Order of two Bloch levels at k = (1, 0, 1/2) in a base-centred orthorhombic lattice with space group C222

A particle in the infinite continuum has H = −∇² + V, with

V = −0.1 C₁ − 0.1 C₂ − 0.1 C₃
C₁ = cos z
C₂ = cos x cos y cos z
C₃ = sin x sin y sin z

The coordinates are the phases bᵢ·r of the conventional cell's reciprocal basis, so ∇² = ∂x² + 1.5∂y² + 0.5∂z², with energies in units of ħ²b₁²/2m. Reciprocal vectors G = (h, j, l) have integer entries with h + j even, and |G|² = h² + 1.5j² + 0.5l².

At Bloch vector k = (1, 0, 1/2), sector A is odd under (x, y, z) → (−x, −y, z) and (x, −y, −z). Sector B is even under (−x, −y, z) and (−x, y, −z). Bound their lowest levels, E_A and E_B, and Δ = E_B − E_A.

Bounds are rounded outwards (lower ones down, upper ones up). Percentages, and bounds on Δ for this V, come from the printed numbers.

Term by term V ≥ −(0.1×1 + 0.1×1 + 0.1×1) = −0.3, and subdividing the cell proves V ≥ v = −0.201.

Sector A has symmetrized waves of kinetic energy 1.125, 1.625, 2.125, …, of which twelve are needed.

function | kinetic energy t | mean square
f₁ = sin x sin(z/2) | 1.125 | 1/4
f₂ = sin y cos(z/2) | 1.625 | 1/4
f₃ = sin x sin(3z/2) | 2.125 | 1/4
f₄ = sin y cos(3z/2) | 2.625 | 1/4
f₅ = sin x sin(5z/2) | 4.125 | 1/4
f₆ = sin y cos(5z/2) | 4.625 | 1/4
f₇ = sin 2x cos y sin(z/2) | 5.625 | 1/8
f₈ = cos 2x sin y cos(z/2) | 5.625 | 1/8
f₉ = sin 2x cos y sin(3z/2) | 6.625 | 1/8
f₁₀ = cos 2x sin y cos(3z/2) | 6.625 | 1/8
f₁₁ = sin 2x cos y sin(5z/2) | 8.625 | 1/8
f₁₂ = cos 2x sin y cos(5z/2) | 8.625 | 1/8

C₁f₁ = −(1/2) f₁ + (1/2) f₃
C₂f₁ = −(1/4) f₇ + (1/4) f₉
C₃f₁ = (1/4) f₂ − (1/4) f₄ − (1/4) f₈ + (1/4) f₁₀
Vf₁ = 0.05 f₁ − 0.025 f₂ − 0.05 f₃ + 0.025 f₄ + 0.025 f₇ + 0.025 f₈ − 0.025 f₉ − 0.025 f₁₀
C₁f₃ = (1/2) f₁ + (1/2) f₅
C₂f₃ = (1/4) f₇ + (1/4) f₁₁
C₃f₃ = (1/4) f₂ − (1/4) f₆ − (1/4) f₈ + (1/4) f₁₂
Vf₃ = −0.05 f₁ − 0.025 f₂ − 0.05 f₅ + 0.025 f₆ − 0.025 f₇ + 0.025 f₈ − 0.025 f₁₁ − 0.025 f₁₂

So f₁ has energy θ = 1.125 + 0.05 = 1.175, and squared couplings (after normalization) w₂ = 0.025² = 0.000625, w₃ = 0.05² = 0.0025, w₄ = 0.025² = 0.000625, w₇ = 0.025²/2 = 0.0003125, w₈ = 0.025²/2 = 0.0003125, w₉ = 0.025²/2 = 0.0003125 and w₁₀ = 0.025²/2 = 0.0003125. Orthogonal to f₁ and f₃, H ≥ t + v ≥ 1.625 − 0.201 = 1.424. So E = 1.1688 is a lower bound if the Schur complement of H − E on f₁ and f₃ is nonnegative. Each other function lowers that by at most the product of its couplings over t + v − E, which leaves 1/4 × [[a, b], [b, c]], with
a = 0.0062 − 0.000625/0.2552 − 0.000625/1.2552 − 0.000625/4.2552 − 0.000625/5.2552 ≥ 0.00298
c = 0.9562 − 0.000625/0.2552 − 0.0025/2.7552 − 0.000625/3.2552 − 0.000625/4.2552 − 0.000625/7.2552 ≥ 0.95241
|b| = |−0.05 − 0.000625/0.2552| ≤ 0.05245
As a > 0 and ac ≥ b², E_A ≥ 1.1688. From above, f₁ + u f₃ has energy (1.175 − 0.1 u + 2.125 u²)/(1 + u²), and u = 0.052 gives E_A ≤ 1.1724.

Sector B starts at t = 1.125, 1.625, 2.125, …, of which twelve are needed.

function | t | mean square
g₁ = cos x cos(z/2) | 1.125 | 1/4
g₂ = cos y cos(z/2) | 1.625 | 1/4
g₃ = cos x cos(3z/2) | 2.125 | 1/4
g₄ = cos y cos(3z/2) | 2.625 | 1/4
g₅ = cos x cos(5z/2) | 4.125 | 1/4
g₆ = cos y cos(5z/2) | 4.625 | 1/4
g₇ = cos 2x cos y cos(z/2) | 5.625 | 1/8
g₈ = sin 2x sin y sin(z/2) | 5.625 | 1/8
g₉ = cos 2x cos y cos(3z/2) | 6.625 | 1/8
g₁₀ = sin 2x sin y sin(3z/2) | 6.625 | 1/8
g₁₁ = cos 2x cos y cos(5z/2) | 8.625 | 1/8
g₁₂ = sin 2x sin y sin(5z/2) | 8.625 | 1/8

C₁g₁ = (1/2) g₁ + (1/2) g₃
C₂g₁ = (1/4) g₂ + (1/4) g₄ + (1/4) g₇ + (1/4) g₉
C₃g₁ = (1/4) g₈ + (1/4) g₁₀
Vg₁ = −0.05 g₁ − 0.025 g₂ − 0.05 g₃ − 0.025 g₄ − 0.025 g₇ − 0.025 g₈ − 0.025 g₉ − 0.025 g₁₀
C₁g₃ = (1/2) g₁ + (1/2) g₅
C₂g₃ = (1/4) g₂ + (1/4) g₆ + (1/4) g₇ + (1/4) g₁₁
C₃g₃ = −(1/4) g₈ + (1/4) g₁₂
Vg₃ = −0.05 g₁ − 0.025 g₂ − 0.05 g₅ − 0.025 g₆ − 0.025 g₇ + 0.025 g₈ − 0.025 g₁₁ − 0.025 g₁₂

Here θ = 1.125 − 0.05 = 1.075, and w₂ = 0.025² = 0.000625, w₃ = 0.05² = 0.0025, w₄ = 0.025² = 0.000625, w₇ = 0.025²/2 = 0.0003125, w₈ = 0.025²/2 = 0.0003125, w₉ = 0.025²/2 = 0.0003125 and w₁₀ = 0.025²/2 = 0.0003125. Keeping g₁ and g₃, with E = 1.0699 below 1.625 − 0.201:
a = 0.0051 − 0.000625/0.3541 − 0.000625/1.3541 − 0.000625/4.3541 − 0.000625/5.3541 ≥ 0.00261
c = 1.0551 − 0.000625/0.3541 − 0.0025/2.8541 − 0.000625/3.3541 − 0.000625/4.3541 − 0.000625/7.3541 ≥ 1.05204
|b| = |−0.05 − 0.000625/0.3541| ≤ 0.05177
As a > 0 and ac ≥ b², E_B ≥ 1.0699. From above, g₁ + u g₃ has energy (1.075 − 0.1 u + 2.125 u²)/(1 + u²), and u = 0.048 gives E_B ≤ 1.0727.

So far −0.1025 ≤ Δ ≤ −0.0961, which already puts B lower. Now let P project on a sector's n functions of least kinetic energy, listed above or not. Ritz's upper bound ignores the rest. Schur's lower bound keeps the couplings to them, but lowers V to −0.201 among them. Aronszajn's lowers W = V + 0.201 ≥ 0 to WP(PWP)⁻¹PW, and also bounds the second level, which Temple's inequality needs.

sector | n | Ritz (upper) | Schur | Aronszajn | Temple | (upper − best lower)/splitting | time
A | 1 | 1.1750 | 1.1684 | 1.1686 | 1.1552 | 6.4% | 3 ms
A | 3 | 1.17067 | 1.17002 | 1.17002 | 1.16636 | 0.65% | 3 ms
A | 8 | 1.17020 | 1.17008 | 1.17008 | 1.16867 | 0.12% | 3 ms
A | 18 | 1.17008617 | 1.17008613 | 1.17008613 | 1.17008551 | 4.0×10⁻⁵% | 4 ms
B | 1 | 1.0750 | 1.0695 | 1.0697 | 1.0608 | 5.3% | 5 ms
B | 3 | 1.07127 | 1.07044 | 1.07045 | 1.06724 | 0.82% | 6 ms
B | 8 | 1.07064 | 1.07051 | 1.07051 | 1.06935 | 0.13% | 6 ms
B | 18 | 1.07051924 | 1.07051920 | 1.07051920 | 1.07051854 | 4.0×10⁻⁵% | 6 ms

Hence −0.09956697 ≤ Δ ≤ −0.09956689, and B is lower.

First-order perturbation theory gives Δ = −0.1. Second order gives 1.175 − 0.000625/0.5 − 0.0025/1 − 0.000625/1.5 − 0.000625/4.5 − 0.000625/5.5 ≈ 1.170581 for A, which is provably too high, by about 0.50% of |Δ|. For B it gives 1.075 − 0.000625/0.5 − 0.0025/1 − 0.000625/1.5 − 0.000625/4.5 − 0.000625/5.5 ≈ 1.070581, which is provably too high, by about 0.062% of |Δ|.

With λV in place of V, second order predicts Δ ≈ −0.1 λ.

λ | predicted | certified Δ
−1 | 0.100 | [0.0996, 0.0997]
0.25 | −0.0250 | [−0.0250, −0.0249]
0.5 | −0.0500 | [−0.0500, −0.0499]
1 | −0.100 | [−0.0996, −0.0995]
2 | −0.200 | [−0.196, −0.195]
4 | −0.400 | [−0.352, −0.351]